When does the finite-range well 1 + r² first bind in four dimensions, ℓ = 0? Pointwise and averaged bounds

Take H = −∇² − g v(r) (ħ = 1, mass ½) in the continuum in four dimensions, with v(r) = 1 + r² for r < 1 and v = 0 beyond. Bound states with ℓ = 0 appear at g = g₁, g₂, …. Write the radial function at zero energy as f, and bound g₁ by iterating from f₀ = 1. Compare the start 1 − r⁴/3, and the case of ℓ = 1.

Bounds are rounded outwards (lower ones down, upper ones up), and Temple's parameter ρ is rounded down. Errors and gaps come from the printed numbers.

Let h = Gf be the bounded solution of −h″ − 3h′/r = v f on r ≤ 1 with h′(1) = −2h(1), which joins on to the radial function 1/r² outside. G has a positive kernel and eigenvalues 1/gⱼ, so g₁ lies between the extremes of f/Gf for any positive f (Collatz–Wielandt). Put fₙ₊₁ = Gfₙ.

v f₀ = 1 + r²
f₁ = 3/8 − r²/8 − r⁴/24
f₀/f₁ has its minimum 1/(3/8) = 8/3 ≈ 2.6667 at r = 0, and has its maximum 1/(5/24) = 24/5 = 4.8 at r = 1. Indeed f₀ − (8/3)f₁ = r²(3 + r²)/9 ≥ 0.
v f₁ = 3/8 + r²/4 − r⁴/6 − r⁶/24
f₂ = 125/1152 − 3r²/64 − r⁴/96 + r⁶/288 + r⁸/1920
f₁/f₂ has its minimum (3/8)/(125/1152) = 432/125 = 3.456 at r = 0, and has its maximum (5/24)/(53/960) = 200/53 ≈ 3.7736 at r = 1. Indeed f₁ − (432/125)f₂ = r²(555 − 85r² − 180r⁴ − 27r⁶)/15000 ≥ 0.
v f₂ = 125/1152 + 71r²/1152 − 11r⁴/192 − r⁶/144 + 23r⁸/5760 + r¹⁰/1920
f₃ = 191/6400 − 125r²/9216 − 71r⁴/27648 + 11r⁶/9216 + r⁸/11520 − 23r¹⁰/691200 − r¹²/322560
f₂/f₃ has its minimum (125/1152)/(191/6400) = 6250/1719 ≈ 3.6358 at r = 0, and has its maximum (53/960)/(14473/967680) = 53424/14473 ≈ 3.6913 at r = 1. Then f₄ is found in the same way, but not written out.

G is symmetric, so aᵢ₊ⱼ = ∫₀¹ r³ v fᵢ fⱼ dr depends only on i + j, and each aₖ/aₖ₊₁ is a Rayleigh quotient above g₁.
a₀ = 1/4 + 1/6 = 5/12 ≈ 0.4166667
a₁ = 3/32 + 1/24 − 1/48 − 1/240 = 53/480 ≈ 0.1104167, a₀/a₁ = 200/53 ≈ 3.773585
a₂ = 125/4608 + 71/6912 − 11/1536 − 1/1440 + 23/69120 + 1/26880 = 14473/483840 ≈ 0.02991278, a₁/a₂ = 53424/14473 ≈ 3.691287
a₃ = 9439/1161216 ≈ 0.008128548, a₂/a₃ = 173676/47195 ≈ 3.679966
a₄ ≈ 0.002209915, a₃/a₄ ≈ 3.678217

Temple's inequality needs a number ρ ≤ g₂. Here Tr G = ∫₀¹ r v dr/2 = 3/8 = 0.375, so g₁ ≤ a₁/a₂ ≤ 3.692 gives g₂ ≥ 1/(3/8 − 1/3.692) ≥ 9.6. With ρ = 9.6, g₁ ≥ (ρaₖ₊₁ − aₖ)/(ρaₖ₊₂ − aₖ₊₁) if the numerator is positive, and k = 0 gives about 0.643333/0.176746. The row for fₙ gives the extremes of fₙ₋₁/fₙ, and then Temple's lower and Rayleigh's upper bound from the unrounded moments up to a₂ₙ, each pair with its relative gap.

iterate | least ratio | greatest | gap/g₁ | Temple | Rayleigh | gap/g₁
f₁ | 2.66 | 4.80 | 58% | 3.639 | 3.692 | 1.4%
f₂ | 3.45 | 3.774 | 8.8% | 3.67713 | 3.67822 | 0.030%
f₃ | 3.635 | 3.692 | 1.5% | 3.677863 | 3.6778919 | 0.00079%
f₄ | 3.6705 | 3.6800 | 0.26% | 3.67788248 | 3.67788324 | 0.000021%

A validated node count gives 3.677882997 < g₁ < 3.677882998, and g₂ ≈ 22.48. Measured from the middle of that interval, the last step divided the least ratio's error by 5.8 and Rayleigh's by 37. Knowing g₂ ≥ 22.4 would raise Temple's bound at f₂ to 3.6778739, and cut its error from 0.020% to 0.00025%.

Starting instead from f₀ = 1 − r⁴/3:
v f₀ = 1 + r² − r⁴/3 − r⁶/3
f₁ = 47/144 − r²/8 − r⁴/24 + r⁶/144 + r⁸/240
f₀/f₁ has its minimum 1/(47/144) = 144/47 ≈ 3.0638 at r = 0, and has its maximum (2/3)/(41/240) = 160/41 ≈ 3.9024 at r = 1. Indeed f₀ − (144/47)f₁ = r²(270 − 145r² − 15r⁴ − 9r⁶)/705 ≥ 0.
v f₁ = 47/144 + 29r²/144 − r⁴/6 − 5r⁶/144 + r⁸/90 + r¹⁰/240
f₂ = 5267/57600 − 47r²/1152 − 29r⁴/3456 + r⁶/288 + r⁸/2304 − r¹⁰/10800 − r¹²/40320
f₁/f₂ has its minimum (47/144)/(5267/57600) = 18800/5267 ≈ 3.5694 at r = 0, and has its maximum (41/240)/(5569/120960) = 20664/5569 ≈ 3.7105 at r = 1. Indeed f₁ − (18800/5267)f₂ = r²(1642620 − 932960r² − 433965r⁴ + 208446r⁶ + 26320r⁸ + 7050r¹⁰)/79637040 ≥ 0.
a₀ = 1/4 + 1/6 − 1/12 − 1/15 + 1/108 + 1/126 = 1073/3780 ≈ 0.2838624
a₁ = 47/576 + 29/864 − 119/3456 − 11/1080 + 1/180 + 17/15120 − 1/4320 − 1/12960 = 27911/362880 ≈ 0.07691523, a₀/a₁ = 103008/27911 ≈ 3.690588
a₂ ≈ 0.02090122, a₁/a₂ ≈ 3.679940
So a₁/a₂ gives g₁ ≤ 3.6800, an error of 0.058% instead of 0.38%, and f₁/f₂ lies between 3.56 and 3.711, a gap of 4.1% instead of 8.8%.

For ℓ = 1, the radial function is r f, −h″ − 5h′/r = v f with h′(1) = −4h(1), and aᵢ₊ⱼ = ∫₀¹ r⁵ v fᵢ fⱼ dr. From f₀ = 1:
v f₀ = 1 + r²
f₁ = 3/16 − r²/12 − r⁴/32
f₀/f₁ has its minimum 1/(3/16) = 16/3 ≈ 5.3333 at r = 0, and has its maximum 1/(7/96) = 96/7 ≈ 13.714 at r = 1. Indeed f₀ − (16/3)f₁ = r²(8 + 3r²)/18 ≥ 0.
v f₁ = 3/16 + 5r²/48 − 11r⁴/96 − r⁶/32
f₂ = 223/9216 − r²/64 − 5r⁴/1536 + 11r⁶/5760 + r⁸/3072
f₁/f₂ has its minimum (3/16)/(223/9216) = 1728/223 ≈ 7.7489 at r = 0, and has its maximum (7/96)/(29/3840) = 280/29 ≈ 9.6552 at r = 1. Indeed f₁ − (1728/223)f₂ = r²(4040 − 645r² − 1584r⁴ − 270r⁶)/107040 ≥ 0.
a₀ = 1/6 + 1/8 = 7/24 ≈ 0.2916667
a₁ = 1/32 + 5/384 − 11/960 − 1/384 = 29/960 ≈ 0.03020833, a₀/a₁ = 280/29 ≈ 9.655172
a₂ = 223/55296 + 79/73728 − 29/15360 − 31/276480 + 103/645120 + 1/49152 = 50849/15482880 ≈ 0.003284208, a₁/a₂ = 467712/50849 ≈ 9.198057
a₃ = 134039/371589120 ≈ 0.0003607183, a₂/a₃ = 1220376/134039 ≈ 9.104634
a₄ ≈ 0.000039715507, a₃/a₄ ≈ 9.082556
Tr G = 3/16 = 0.1875 and g₁ ≤ a₁/a₂ ≤ 9.199 allow ρ = 12.6. Temple's quotient at f₂ is about 0.00126084/0.000139697, so the moments give 9.025 ≤ g₁ ≤ 9.0826, while f₁/f₂ lies between 7.74 and 9.66. These gaps are 0.63% and 21% of the node count's g₁ ≈ 9.075.